Sums of squares for the antiferromagnetic Ising chain in a tilted field

Each site n ∈ ℤ has a spin ½, with Pauli matrices Xₙ, Yₙ, Zₙ, and

H = Σₙ [XₙXₙ₊₁ − Zₙ − 0.25 Xₙ].

Bound the ground-state energy per site, e, by writing H as a constant plus squares.

Bounds are rounded outwards (lower ones down, upper ones up), but values after ≈ are rounded to the nearest. Gaps come from the printed numbers, unless stated otherwise.

Term by term, e ≥ −2.25. Anticommuting terms do better: (X₁X₂ − Z₁)² = 2, which leaves −0.25X₁, so e ≥ −√2 − 0.25 ≥ −1.665.

A square A†A has a nonnegative mean, and a Pauli string's lies in [−1, 1]. Write ≃ for equality once summed over translates.
A = 1 − 7X₁ − 10X₂ − 7iY₂ has A†A = 199 − 14X₁ − 20X₂ − 140Z₂ + 140X₁X₂ ≃ 199 − 34X₁ − 140Z₁ + 140X₁X₂.
The summand of H is then ≃ (1/140) A†A − 199/140 − (1/140) X₁, so e ≥ −199/140 − 1/140 = −10/7 ≈ −1.4286.

A better choice:
B = 7 − X₂ − 7Z₂ − 3iX₁Y₂ + 4X₂X₃ has B†B = 124 − 14X₂ − 98Z₂ − 8X₃ + 42X₁X₂ − 6X₁Z₂ + 56X₂X₃ + 24X₁Z₂X₃ ≃ 124 − 22X₁ − 98Z₁ + 98X₁X₂ − 6X₁Z₂ + 24X₁Z₂X₃.
C = 9 − X₂ − 6Z₃ + 6X₂X₃ − 3X₁Z₂X₃ has C†C = 163 − 18X₂ − 12X₃ − 108Z₃ + 108X₂X₃ + 12X₂Z₃ − 54X₁Z₂X₃ ≃ 163 − 30X₁ − 108Z₁ + 108X₁X₂ + 12X₁Z₂ − 54X₁Z₂X₃.
The summand of H is then ≃ (1/146) B†B + (2/657) C†C − 884/657 − (7/876) X₁ + (1/219) X₁Z₂, so e ≥ −884/657 − 7/876 − 1/219 = −3569/2628 ≈ −1.3581.

A better choice:
D = 12 − X₃ − 9Z₃ − 3Z₄ + iX₁Y₂ − iY₁X₂ − 4iX₂Y₃ + 7X₃X₄ has D†D = 302 − 24X₃ − 216Z₃ − 14X₄ − 72Z₄ − 2Z₁Z₂ + 72X₂X₃ − 8X₂Z₃ + 168X₃X₄ + 6X₃Z₄ + 54Z₃Z₄ + 8Y₁Y₃ + 56X₂Z₃X₄ ≃ 302 − 38X₁ − 288Z₁ + 240X₁X₂ − 2X₁Z₂ + 52Z₁Z₂ + 8Y₁Y₃ + 56X₁Z₂X₃.
E = 12 − 2X₄ − 8Z₄ + 4iX₁Y₂ − iY₁X₂ + 5iX₂Y₃ − 5iY₂X₃ + 7X₃X₄ + 3X₄X₅ has E†E = 337 − 28X₃ − 48X₄ − 192Z₄ − 12X₅ − 8Z₁Z₂ − 50Z₂Z₃ + 168X₃X₄ + 72X₄X₅ − 40X₁X₃ − 10Y₁Y₃ + 42X₃X₅ − 70X₂Z₃X₄ ≃ 337 − 88X₁ − 192Z₁ + 240X₁X₂ − 58Z₁Z₂ + 2X₁X₃ − 10Y₁Y₃ − 70X₁Z₂X₃.
The summand of H is then ≃ 0.00226 D†D + 0.00181 E†E − 1.29249 − 0.00484 X₁ − 0.0016 Z₁ + 0.0232 X₁X₂ + 0.00452 X₁Z₂ − 0.01254 Z₁Z₂ − 0.00362 X₁X₃ + 0.00002 Y₁Y₃ + 0.00014 X₁Z₂X₃, so e ≥ −1.34297, after subtracting the sizes of the leftover strings.

Matrix-product states of bond dimension χ give e ≤ −1.2768 (χ = 2), −1.2776 (χ = 4) and −1.2777 (χ = 8 to 32). From its unrounded means, the best has ⟨D†D⟩ = 5.0 and ⟨E†E⟩ = 15.2. With their weights these contribute 0.0113 + 0.0275 = 0.0388 to its excess of about 0.0653 over −1.34297, and the leftover strings the rest. The best product state found has −1.2532, which puts the correlation energy at about 0.0245. Gaps to −1.2777 below are fractions of that.

A semidefinite program finds the best squares built from all strings, of limited length, in a window of sites, with leftover terms of H bounded by their size:

most factors | most sites spanned | window | strings | e ≥ | gap | time
1 | 1 | 4 | 13 | −1.339 | 250% | 0.01 s
1 | 1 | 12 | 37 | −1.319 | 169% | 0.03 s
2 | 2 | 4 | 40 | −1.311 | 136% | 0.02 s
2 | 2 | 10 | 112 | −1.289 | 46% | 0.3 s
2 | 3 | 6 | 100 | −1.293 | 62% | 0.2 s
3 | 3 | 4 | 112 | −1.311 | 136% | 0.2 s
3 | 3 | 6 | 208 | −1.293 | 62% | 2 s
2 | 3 | 10 | 184 | −1.2844 | 27% | 3 s

So −1.2844 ≤ e ≤ −1.2777. The lower bound comes from the row (2, 3, 10), by a separate certificate that is not printed. The row (2, 2, 10) falls from −1.289 to −1.292 when the squares may not use Xₙ anywhere, −1.292 without Yₙ, −1.290 without XₙXₙ₊₁, −1.290 without YₙXₙ₊₁, −1.290 without XₙYₙ₊₁, −1.290 without Zₙ and −1.290 without the identity. Dropping XₙZₙ₊₁ alone widens its unrounded gap by under 4%. Other strings, which it uses no more than these, were not tested.

uncertified mean | best row's optimum | trial state
XₙXₙ₊₁ | −0.632 | −0.613
Zₙ | 0.643 | 0.656
Xₙ | 0.036 | 0.037
XₙZₙ₊₁ | 0.063 | 0.063
ZₙZₙ₊₁ | 0.555 | 0.568
XₙXₙ₊₂ | 0.547 | 0.509
YₙYₙ₊₂ | −0.045 | −0.041
XₙZₙ₊₁Xₙ₊₂ | 0.228 | 0.200